Order of two Bloch levels at Γ in a base-centred orthorhombic lattice with space group C222₁

A particle in the infinite continuum has H = −∇² + V, with

V = −C₁ − 1.5 C₂ + 0.8 C₃
C₁ = cos x cos y
C₂ = cos x sin y sin z
C₃ = sin x sin y sin 2z

The coordinates are the phases bᵢ·r of the conventional cell's reciprocal basis, so ∇² = ∂x² + 1.5∂y² + 0.5∂z², with energies in units of ħ²b₁²/2m. Reciprocal vectors G = (h, j, l) have integer entries with h + j even, and |G|² = h² + 1.5j² + 0.5l².

At Bloch vector k = (0, 0, 0), sector A is odd under (x, y, z) → (−x, −y, z + π) and (−x, y, −z + π). Sector B is even under (−x, y, −z + π), and odd under (−x, −y, z + π). Bound their lowest levels, E_A and E_B, and Δ = E_B − E_A.

Bounds are rounded outwards (lower ones down, upper ones up), and each term in a sum's upper bound is rounded up. Percentages, and bounds on Δ for this V, come from the printed numbers.

Term by term V ≥ −(1×1 + 1.5×1 + 0.8×1) = −3.3, and subdividing the cell proves V ≥ v = −1.81.

Sector A has symmetrized waves of kinetic energy 0.5, 2.5, 3, …, of which five are needed.

function | kinetic energy t | mean square
f₁ = cos z | 0.5 | 1/2
f₂ = cos x cos y cos z | 3 | 1/8
f₃ = sin x sin y sin z | 3 | 1/8
f₄ = cos x sin y sin 2z | 4.5 | 1/8
f₅ = sin x sin y sin 3z | 7 | 1/8

C₁f₁ = f₂
C₂f₁ = (1/2) f₄
C₃f₁ = (1/2) f₃ + (1/2) f₅
Vf₁ = −f₂ + 0.4 f₃ − 0.75 f₄ + 0.4 f₅

So f₁ has energy θ = 0.5, and squared couplings (after normalization) w₂ = 1²/4 = 0.25, w₃ = 0.4²/4 = 0.04, w₄ = 0.75²/4 = 0.140625 and w₅ = 0.4²/4 = 0.04. Orthogonal to f₁, H ≥ t + v ≥ 2.5 − 1.81 = 0.69. By the Schur complement, any E below 0.69 with Σ w/(t + v − E) ≤ θ − E is a lower bound. At E = 0.15 the sum is 0.29/1.04 + 0.140625/2.54 + 0.04/5.04 ≤ 0.279 + 0.056 + 0.008 = 0.343, and θ − E = 0.35, so E_A ≥ 0.15. Temple's inequality, with variance Σw = 0.470625 and the second level at least 0.69, gives 0.5 − 0.470625/0.19 ≥ −1.98. V averages 0 in f₂, so f₁ + u f₂ has energy (0.5 − 0.5 u + 0.75 u²)/(1 + 0.25 u²), and u = 0.39 gives E_A ≤ 0.41.

Sector B starts at t = 0.5, 2.5, 3, …, of which six are needed.

function | t | mean square
g₁ = sin z | 0.5 | 1/2
g₂ = cos x sin y | 2.5 | 1/4
g₃ = sin x sin y cos z | 3 | 1/8
g₄ = cos x cos y sin z | 3 | 1/8
g₅ = cos x sin y cos 2z | 4.5 | 1/8
g₆ = sin x sin y cos 3z | 7 | 1/8

C₁g₁ = g₄
C₂g₁ = (1/2) g₂ − (1/2) g₅
C₃g₁ = (1/2) g₃ − (1/2) g₆
Vg₁ = −0.75 g₂ + 0.4 g₃ − g₄ + 0.75 g₅ − 0.4 g₆

Here θ = 0.5, and w₂ = 0.75²/2 = 0.28125, w₃ = 0.4²/4 = 0.04, w₄ = 1²/4 = 0.25, w₅ = 0.75²/4 = 0.140625 and w₆ = 0.4²/4 = 0.04. E must stay below 2.5 − 1.81 = 0.69. At E = −0.13 the sum is 0.28125/0.82 + 0.29/1.32 + 0.140625/2.82 + 0.04/5.32 ≤ 0.343 + 0.220 + 0.050 + 0.008 = 0.621, and θ − E = 0.63, so E_B ≥ −0.13. Temple's inequality, with variance Σw = 0.751875, gives 0.5 − 0.751875/0.19 ≥ −3.46. V averages 0 in g₂, so g₁ + u g₂ has energy (0.5 − 0.75 u + 1.25 u²)/(1 + 0.5 u²), and u = 0.35 gives E_B ≤ 0.37.

So far −0.54 ≤ Δ ≤ 0.22, which leaves the order open. Now let P project on a sector's n functions of least kinetic energy, listed above or not. Ritz's upper bound ignores the rest. Schur's lower bound keeps the couplings to them, but lowers V to −1.81 among them. Aronszajn's lowers W = V + 1.81 ≥ 0 to WP(PWP)⁻¹PW, and also bounds the second level, which Temple's inequality needs.

sector | n | Ritz (upper) | Schur | Aronszajn | Temple | (upper − best lower)/splitting | time
A | 1 | 0.50 | 0.15 | 0.20 | −1.98 | 235% | 5 ms
A | 4 | 0.389 | 0.320 | 0.323 | 0.268 | 52% | 5 ms
A | 9 | 0.354 | 0.343 | 0.343 | 0.326 | 8.6% | 5 ms
A | 22 | 0.34654 | 0.34603 | 0.34604 | 0.34399 | 0.39% | 6 ms
A | 51 | 0.3461114 | 0.3461080 | 0.3461080 | 0.3460804 | 0.0027% | 12 ms
A | 115 | 0.34610832 | 0.34610831 | 0.34610831 | 0.34610824 | 7.8×10⁻⁶% | 31 ms
B | 1 | 0.50 | −0.13 | −0.01 | −1.42 | 399% | 4 ms
B | 4 | 0.268 | 0.192 | 0.198 | 0.152 | 55% | 4 ms
B | 10 | 0.228 | 0.215 | 0.216 | 0.197 | 9.4% | 6 ms
B | 22 | 0.21909 | 0.21827 | 0.21829 | 0.21527 | 0.63% | 7 ms
B | 50 | 0.2183832 | 0.2183793 | 0.2183794 | 0.2183490 | 0.0030% | 10 ms
B | 111 | 0.21837969 | 0.21837967 | 0.21837967 | 0.21837954 | 1.6×10⁻⁵% | 29 ms

Hence −0.12772865 ≤ Δ ≤ −0.12772862, and B is lower. Among all the levels at this k (uncertified), E_A is band 3 and E_B is band 2.

First-order perturbation theory gives Δ = 0, missing the splitting. Second order gives 0.5 − 0.29/2.5 − 0.140625/4 − 0.04/6.5 ≈ 0.3427 for A, which is provably too low, by about 2.7% of |Δ|. For B it gives 0.5 − 0.28125/2 − 0.29/2.5 − 0.140625/4 − 0.04/6.5 ≈ 0.2021, which is provably too low, by about 13% of |Δ|.

By Hellmann–Feynman, ⟨C⟩ is a level's slope in that term's amplitude. Every term has mean 0 in f₁ and g₁. The means in the converged states are uncertified, and the last column is proved.

term | mean in state A | in state B | Δ without the term
C₁ | 0.19 | 0.18 | [−0.132, −0.131]
C₂ | 0.05 | 0.21 | [−0.000001, 0.000001]
C₃ | −0.05 | −0.05 | [−0.130, −0.129]